Ranking 5 shapes of H₅⁴⁺

Shape I: Sites 1–5 are fixed at (0,0,1), (1,0,0), (1,1,1), (2,0,1) and (3,1,1), in units of 2.2/√2.
Shape II: Sites 1–5 are fixed in the xy plane at (0,1), (1,0), (1,2), (2,1) and (4,1), with x in units of 1.1 and y in units of 1.1√3.
Shape III: Sites 1–5 are fixed at (0,0,1), (1,0,0), (2,0,1), (2,1,0) and (3,1,1), in units of 2.2/√2.
Shape IV: Sites 1–5 are fixed at (0,0,0), (0,1,1), (1,1,0), (1,1,2) and (2,2,2), in units of 2.2/√2.
Shape V: Sites 1–5 are fixed in the xy plane at (0,0), (0,1), (1,0), (1,1) and (2,1), in units of 2.2.
Each site holds a proton. An electron in ℝ³ has H = −½Δ − Σ Zᵢ/rᵢ in atomic units, Zᵢ being the 5 charges and rᵢ its distances to them. How do I, II, III, IV and V rank by the ground energy E, and by E + U with the nuclear repulsion U?

Bounds are rounded outwards (lower ones down, upper ones up). Differences and the percentage come from the printed bounds.

First, each one's point group, its repulsion, and the upper bound from an atomic orbital exp(−Zᵢrᵢ) on the best site:
I (C₁): U = 6/2.2 + 2/√9.68 + 1/√14.52 + 1/√24.2 is in [3.83580, 3.83581]. Site 3 feels the potential 3/2.2 + 1/3.11 ≈ 1.69, and gives E ≤ −2.12.
II (C₂v): U = 6/2.2 + 3/√14.52 + 1/4.4 is in [3.74184, 3.74185]. Site 4 feels the potential 4/2.2 ≈ 1.82, and gives E ≤ −2.24.
III (C₁): U = 6/2.2 + 1/√9.68 + 2/√14.52 + 1/√24.2 is in [3.77682, 3.77683]. Site 3 is as in I.
IV (C₁): U = 5/2.2 + 1/√9.68 + 3/√14.52 + 1/√29.04 is in [3.56700, 3.56701]. Site 2 feels the potential 3/2.2 + 1/3.81 ≈ 1.63, and gives E ≤ −2.07.
V (Cs): U = 5/2.2 + 3/√9.68 + 1/4.4 + 1/√24.2 is in [3.66751, 3.66752]. Site 4 feels the potential 3/2.2 + 1/3.11 ≈ 1.69, and gives E ≤ −2.12.

By Lieb's monotonicity theorem, E can't fall if none of the 10 distances shrinks.
E(I) ≤ E(III): sending I's sites 1–5 to III's 5, 4, 3, 2, 1 stretches R₁₄ from 3.11 to 3.81.
E(I) ≤ E(V): going from one to the other stretches R₂₃ from 2.2 to 3.11 and R₂₅ from 3.81 to 4.4.
E(III) ≤ E(IV): sending III's sites 1–5 to IV's 5, 4, 2, 3, 1 stretches R₁₃ from 3.11 to 3.81, R₁₅ from 4.92 to 5.39 and R₂₄ from 2.2 to 3.11.

Write E = −k²/2. Relative to −½Δ + k²/2, each k/rᵢ has the eigenvalue 1/n on the nth shell of Sturmians (hydrogen orbitals with exponent k) about its site. Raising these to 1/(N+1) past shell N can only strengthen the attraction, and dropping them only weaken it, so finite matrices enclose E (Birman–Schwinger). The table has these enclosures, and how many of the 10 pairs they order.
N | I | II | III | IV | V | by E | by E+U | time
2 | [−2.93, −1.63] | [−2.93, −1.57] | [−2.93, −1.59] | [−2.89, −1.49] | [−2.89, −1.52] | 0 | 0 | 60 ms
4 | [−2.48, −2.29] | [−2.45, −2.25] | [−2.45, −2.24] | [−2.35, −2.10] | [−2.38, −2.18] | 0 | 0 | 0.1 s
6 | [−2.442, −2.406] | [−2.409, −2.373] | [−2.406, −2.367] | [−2.295, −2.245] | [−2.338, −2.299] | 7 | 8 | 0.3 s
9 | [−2.433, −2.422] | [−2.400, −2.388] | [−2.397, −2.384] | [−2.284, −2.270] | [−2.328, −2.315] | 9 | 9 | 3.6 s

N = 9 leaves open II/III in E, and II/V in E + U. The ground state is invariant under its point group, and the same shells give a floor ρ under the second invariant level. So an invariant Gaussian trial function with variance σ² has Temple's E ≥ ⟨H⟩ − σ²/(ρ − ⟨H⟩).
II: 262 functions (6.2 s) give E ≤ ⟨H⟩ ≤ −2.395616 and σ² ≤ 7.05×10⁻⁵; with ρ = −1.92, E(II) ≥ −2.395616 − 7.05×10⁻⁵/0.475616 ≥ −2.39577.
III: 565 functions (8.9 s) give E ≤ ⟨H⟩ ≤ −2.391921 and σ² ≤ 5.85×10⁻⁵; with ρ = −1.98, E(III) ≥ −2.391921 − 5.85×10⁻⁵/0.411921 ≥ −2.39207.
V: 410 functions (8.2 s) give E ≤ ⟨H⟩ ≤ −2.323374 and σ² ≤ 9.07×10⁻⁵; with ρ = −1.94, E(V) ≥ −2.323374 − 9.07×10⁻⁵/0.383374 ≥ −2.32362.

With the best bounds above, the differences in E are II − I in [0.026, 0.038], III − II in [0.00354, 0.00385], V − III in [0.06830, 0.06870] and IV − V in [0.039, 0.054]. So I < II < III < V < IV. The widest enclosure is 10% of the least difference between I and IV, 0.138. Despite a smaller U, II binds the electron better than III. The single orbitals wrongly put II below I. The differences in E + U are V − IV in [0.046, 0.062], II − V in [0.00192, 0.00235], III − II in [0.03851, 0.03884] and I − III in [0.017, 0.030]. So IV < V < II < III < I.